Anisotropic two-mode Rabi model with a Kerr term: sixth level of a sector

A doublet (σz = ±1, σ₊ = σ₋† = |↑⟩⟨↓|) couples to untruncated oscillators a and b. In units of a's quantum,
H = a†a + b†b + 0.5σz + 0.2a†²a² + 0.25(abσ₊ + a†b†σ₋) + 0.6(a†b†σ₊ + abσ₋).
Enclose the sixth-lowest eigenvalue E among the states that H connects to |0,1,↓⟩ (no quanta in a, one in b).

Bounds are rounded outwards (lower ones down, upper ones up). Gaps come from the printed numbers.

abσ₊ annihilates |0,1,↓⟩, and a†b†σ₊ and a†b†σ₋ alternately generate |0,1,↓⟩, |1,2,↑⟩, |2,3,↓⟩, |3,4,↑⟩, |4,5,↓⟩, …. In this chain d(n) = ⟨n|H|n⟩ and β(n) = ⟨n−1|H|n⟩², counting sites from 0.
|2j,2j+1,↓⟩: d(2j) = 2j + (2j+1) − 0.5 + 0.2(2j)(2j−1) = 0.8j² + 3.6j + 0.5, β(2j) = 0.0625(2j+1)(2j).
|2j+1,2j+2,↑⟩: d(2j+1) = (2j+1) + (2j+2) + 0.5 + 0.2(2j+1)(2j) = 0.8j² + 4.4j + 3.5, β(2j+1) = 0.36(2j+2)(2j+1).
Thus d = 0.5, 3.5, 4.9, 8.7, 10.9, 15.5, 18.5, 23.9, … and β = 0, 0.72, 0.375, 4.32, 1.25, 10.8, 2.625, 20.16, ….

For any weight q > 0, a link can lower the energy by at most qψ(n)² + (β/q)ψ(n−1)², by a completed square. So H ≥ diag R, with R(n) = d(n) − q(n) − β(n+1)/q(n+1) and q(0) = 0. For the tail, q(2j) = 2j+1 and q(2j+1) = 2j+2 give, for n ≥ 1,
R(2j) = 0.8j² + 3.6j + 0.5 − (2j+1) − 0.36(2j+1) = 0.8j² + 0.88j − 0.86,
R(2j+1) = 0.8j² + 4.4j + 3.5 − (2j+2) − 0.0625(2j+2) = 0.8j² + 2.275j + 1.375.
Beyond site 10, R(n) ≥ R(11) = 32.75 ≥ x = 15.184, so there the pivots of H − x, eliminated inwards by p(n) = d(n) − x − β(n+1)/p(n+1), are at least q(n). From q(11) = 12, rounding down:
p(10): 23.316 − 47.52/12 → 19.356
p(9): 18.716 − 6.875/19.356 → 18.36
p(8): 12.516 − 32.4/18.36 → 10.751
p(7): 8.716 − 4.5/10.751 → 8.297
p(6): 3.316 − 20.16/8.297 → 0.886
p(5): 0.316 − 2.625/0.886 → −2.647
p(4): −4.284 + 10.8/2.647 → −0.204
p(3): −6.484 + 1.25/0.204 → −0.357
p(2): −10.284 + 4.32/0.357 → 1.816
p(1): −11.684 − 0.375/1.816 → −11.891
p(0): −14.684 + 0.72/11.891 → −14.624
With five negative pivots, Sylvester's law of inertia allows at most five levels below x, so E ≥ 15.184.

Cutting the chain after site 10 can only raise each level (Ritz). At x = 15.186, rounding up:
p(10): 23.314 → 23.314
p(9): 18.714 − 6.875/23.314 → 18.42
p(8): 12.514 − 32.4/18.42 → 10.756
p(7): 8.714 − 4.5/10.756 → 8.296
p(6): 3.314 − 20.16/8.296 → 0.884
p(5): 0.314 − 2.625/0.884 → −2.655
p(4): −4.286 + 10.8/2.655 → −0.218
p(3): −6.486 + 1.25/0.218 → −0.752
p(2): −10.286 + 4.32/0.752 → −4.541
p(1): −11.686 + 0.375/4.541 → −11.603
p(0): −14.686 + 0.72/11.603 → −14.623
Six are negative, so E < 15.186.

Likewise, with more digits and enough sites to converge, for levels 1 to 7:
level | uncoupled | lower | upper
1 | 0.5 | 0.2705 | 0.2706
2 | 3.5 | 3.2839 | 3.2840
3 | 4.9 | 4.3823 | 4.3824
4 | 8.7 | 8.4564 | 8.4565
5 | 10.9 | 10.2824 | 10.2825
6 | 15.5 | 15.1844 | 15.1845
7 | 18.5 | 17.9091 | 17.9092
Levels 2 and 3 stay at least 1.09 apart.

Levels 5 to 7 have the mean spacing D ≈ 3.81. Each row is a separate certificate, whose pivots keep more digits than the worked ones.
last site kept | lower (pivots) | upper (chain cut there) | gap/D | time
5 | 8.98 (tail) | 17.25 | 2.2 | 4 ms
6 | 15.12 | 16.34 | 0.32 | 5 ms
7 | 15.171 | 15.250 | 0.021 | 5 ms
9 | 15.18430 | 15.18469 | 1.0e-4 | 5 ms
10 | 15.184471 | 15.184509 | 1.0e-5 | 5 ms
12 | 15.184495495 | 15.184495515 | 5.2e-9 | 5 ms
(tail): set by the least R further out.

The uncertified eigenvector's largest weights are 55% on |6,7,↓⟩, 17% on |5,6,↑⟩ and 16% on |7,8,↑⟩, with ⟨a†a⟩ ≈ 5.78, ⟨b†b⟩ ≈ 6.78 and ⟨σz⟩ ≈ −0.336.